XY star of seven spins with a mode that stretches one bond and shortens another

With Pauli matrices X, Y, Z, and no cut-off on the quanta, whose energy is the unit,
H = h + a†a + gV(a + a†), g = 0.5,
h = −0.25(X₁X₂ + Y₁Y₂ + X₁X₃ + Y₁Y₃ + X₁X₄ + Y₁Y₄ + X₁X₅ + Y₁Y₅ + X₁X₆ + Y₁Y₆ + X₁X₇ + Y₁Y₇),
V = X₁X₂ + Y₁Y₂ − X₁X₄ − Y₁Y₄.
Enclose the lowest energy E.

Bounds are rounded outwards (lower ones down, upper ones up). Gaps come from the printed numbers.

h has the lowest level −1.732. With |A|² = A†A, dropping |a + gV|² leaves h − 0.25V² ≥ −3.225, where
V² = 4 − 2(Z₁Z₂ + Z₁Z₄ + X₂X₄ + Y₂Y₄).
The bound ignores the commutators
C = [h, V] = 0.5i(Z₁X₂Y₃ − Z₁Y₂X₃ + Z₁X₂Y₅ − Z₁Y₂X₅ + Z₁X₂Y₆ − Z₁Y₂X₆ + Z₁X₂Y₇ − Z₁Y₂X₇ + Z₁X₃Y₄ − Z₁Y₃X₄ − Z₁X₄Y₅ + Z₁Y₄X₅ − Z₁X₄Y₆ + Z₁Y₄X₆ − Z₁X₄Y₇ + Z₁Y₄X₇) + i(Z₁X₂Y₄ − Z₁Y₂X₄),
D = [V, C] = 2(X₁X₂ + Y₁Y₂ + X₁X₃ + Y₁Y₃ + X₁X₄ + Y₁Y₄ + X₁X₅ + Y₁Y₅ + X₁X₆ + Y₁Y₆ + X₁X₇ + Y₁Y₇) + X₁X₂Y₃Y₄ + X₁Y₂Y₃X₄ + Y₁X₂X₃Y₄ + Y₁Y₂X₃X₄ + X₁X₂Y₄Y₅ + X₁Y₂X₄Y₅ + Y₁X₂Y₄X₅ + Y₁Y₂X₄X₅ + X₁X₂Y₄Y₆ + X₁Y₂X₄Y₆ + Y₁X₂Y₄X₆ + Y₁Y₂X₄X₆ + X₁X₂Y₄Y₇ + X₁Y₂X₄Y₇ + Y₁X₂Y₄X₇ + Y₁Y₂X₄X₇ − 2(X₁Y₂X₃Y₄ + Y₁X₂Y₃X₄ + X₁Y₂Y₄X₅ + Y₁X₂X₄Y₅ + X₁Y₂Y₄X₆ + Y₁X₂X₄Y₆ + X₁Y₂Y₄X₇ + Y₁X₂X₄Y₇),
C†C = 6 + X₂X₃ + Y₂Y₃ + X₂X₅ + Y₂Y₅ + X₂X₆ + Y₂Y₆ + X₂X₇ + Y₂Y₇ + X₃X₄ + Y₃Y₄ + X₃X₅ + Y₃Y₅ + X₃X₆ + Y₃Y₆ + X₃X₇ + Y₃Y₇ + X₄X₅ + Y₄Y₅ + X₄X₆ + Y₄Y₆ + X₄X₇ + Y₄Y₇ + X₅X₆ + Y₅Y₆ + X₅X₇ + Y₅Y₇ + X₆X₇ + Y₆Y₇ − 0.5(Z₂Z₃ + Z₂Z₅ + Z₂Z₆ + Z₂Z₇ + Z₃Z₄ + Z₄Z₅ + Z₄Z₆ + Z₄Z₇) − 2(X₂X₄ + Y₂Y₄ + Z₂Z₄) + 0.5(X₂X₃Y₄Y₅ + X₂Y₃Y₄X₅ + Y₂X₃X₄Y₅ + Y₂Y₃X₄X₅ + X₂X₃Y₄Y₆ + X₂Y₃Y₄X₆ + Y₂X₃X₄Y₆ + Y₂Y₃X₄X₆ + X₂X₃Y₄Y₇ + X₂Y₃Y₄X₇ + Y₂X₃X₄Y₇ + Y₂Y₃X₄X₇ + X₂Y₄X₅Y₆ + X₂Y₄Y₅X₆ + Y₂X₄X₅Y₆ + Y₂X₄Y₅X₆ + X₂Y₄X₅Y₇ + X₂Y₄Y₅X₇ + Y₂X₄X₅Y₇ + Y₂X₄Y₅X₇ + X₂Y₄X₆Y₇ + X₂Y₄Y₆X₇ + Y₂X₄X₆Y₇ + Y₂X₄Y₆X₇) − X₂Y₃X₄Y₅ − Y₂X₃Y₄X₅ − X₂Y₃X₄Y₆ − Y₂X₃Y₄X₆ − X₂Y₃X₄Y₇ − Y₂X₃Y₄X₇ − X₂X₄Y₅Y₆ − Y₂Y₄X₅X₆ − X₂X₄Y₅Y₇ − Y₂Y₄X₅X₇ − X₂X₄Y₆Y₇ − Y₂Y₄X₆X₇.

Eigenstates have ⟨[H, Va]⟩ = ⟨(C − V)a − gV²⟩ = 0. Adding cg times this and its adjoint turns the square into |a + g(1 − c)V − gcC|², and leaves h − g²[(1 + c²)V² − c(1 − c)D + c²C†C]. Its lowest level, a lower bound on E for any c, is at least −3.090 at c = 0.03, −3.014 at 0.05, −2.869 at 0.1, −3.001 at 0.15 and −3.165 at 0.2 (near the best of eleven values tried, 50 ms in all). For c = 0.1 the operator is
h − 0.2525V² + 0.0225D − 0.0025C†C.

The adiabatic bound works with the coordinate q = (a + a†)/2 instead. The zero-point energy of an oscillator of frequency κ gives a†a ≥ (1 − κ²)q² − (1 − κ)/2, and what is left can be minimized at each q. The lowest level of h + qV is concave in q, so it lies above its chords, and its slope is at most 2.9 in size. At q = 0, ±0.25, …, ±1.75 it is at least −1.733, −1.823, −2.391, −3.03, −3.69, −4.363, −5.044, −5.73. With κ = 0.15 the worst piece is −0.958 − 2.724q + 0.9775q² − 0.425, at q ≈ 1.393, so E ≥ −3.281. A finer and wider grid gives −3.280 at κ = 0.15, and a coherent state at q = 1.375 gives E ≤ −2.811.

Ritz gives −2.027 with 1 quantum, −2.413 with 2, −2.740 with 4 and −2.82789 with 8. From below, E ≥ x if every 128×128 pivot Fₙ = h + n − x − (n + 1)g²VFₙ₊₁⁻¹V is positive, where a completed square shows Fₙ ≥ n/2 for large n. With that and Ritz at 23 quanta, E is in [−2.8287478, −2.8287477] (0.3 s). Relative to the shift from h's level (≈ 1.10) the gaps are 36% (square), 3.7% (commutator) and 41% (adiabatic).

uncertified means | h | V² | D | C†C
lowest level at c = 0 | −1.22 | 8.00 | 19.60 | 26.00
at c = 0.1 | −1.22 | 8.00 | 19.60 | 26.01
Ritz state, with ⟨a†a⟩ ≈ 1.8 | −0.97 | 7.74 | 5.24 | 16.98

As g varies, with the lower bounds on the left:
g | square | commutator (c) | adiabatic (κ) | E | coherent state
0.125 | −1.772 | −1.750 (0.2) | −1.783 (0.9) | [−1.743, −1.742] | −1.732
0.25 | −1.912 | −1.813 (0.2) | −1.951 (0.6) | [−1.780, −1.779] | −1.732
0.375 | −2.350 | −2.106 (0.15) | −2.469 (0.25) | [−2.063, −2.062] | −2.029
0.5 | −3.225 | −2.869 (0.1) | −3.280 (0.15) | [−2.829, −2.828] | −2.811
0.75 | −5.725 | −5.249 (0.05) | −5.702 (0.05) | [−5.220, −5.219] | −5.215
1 | −9.225 | −8.701 (0.03) | −9.169 (0.05) | [−8.676, −8.675] | −8.670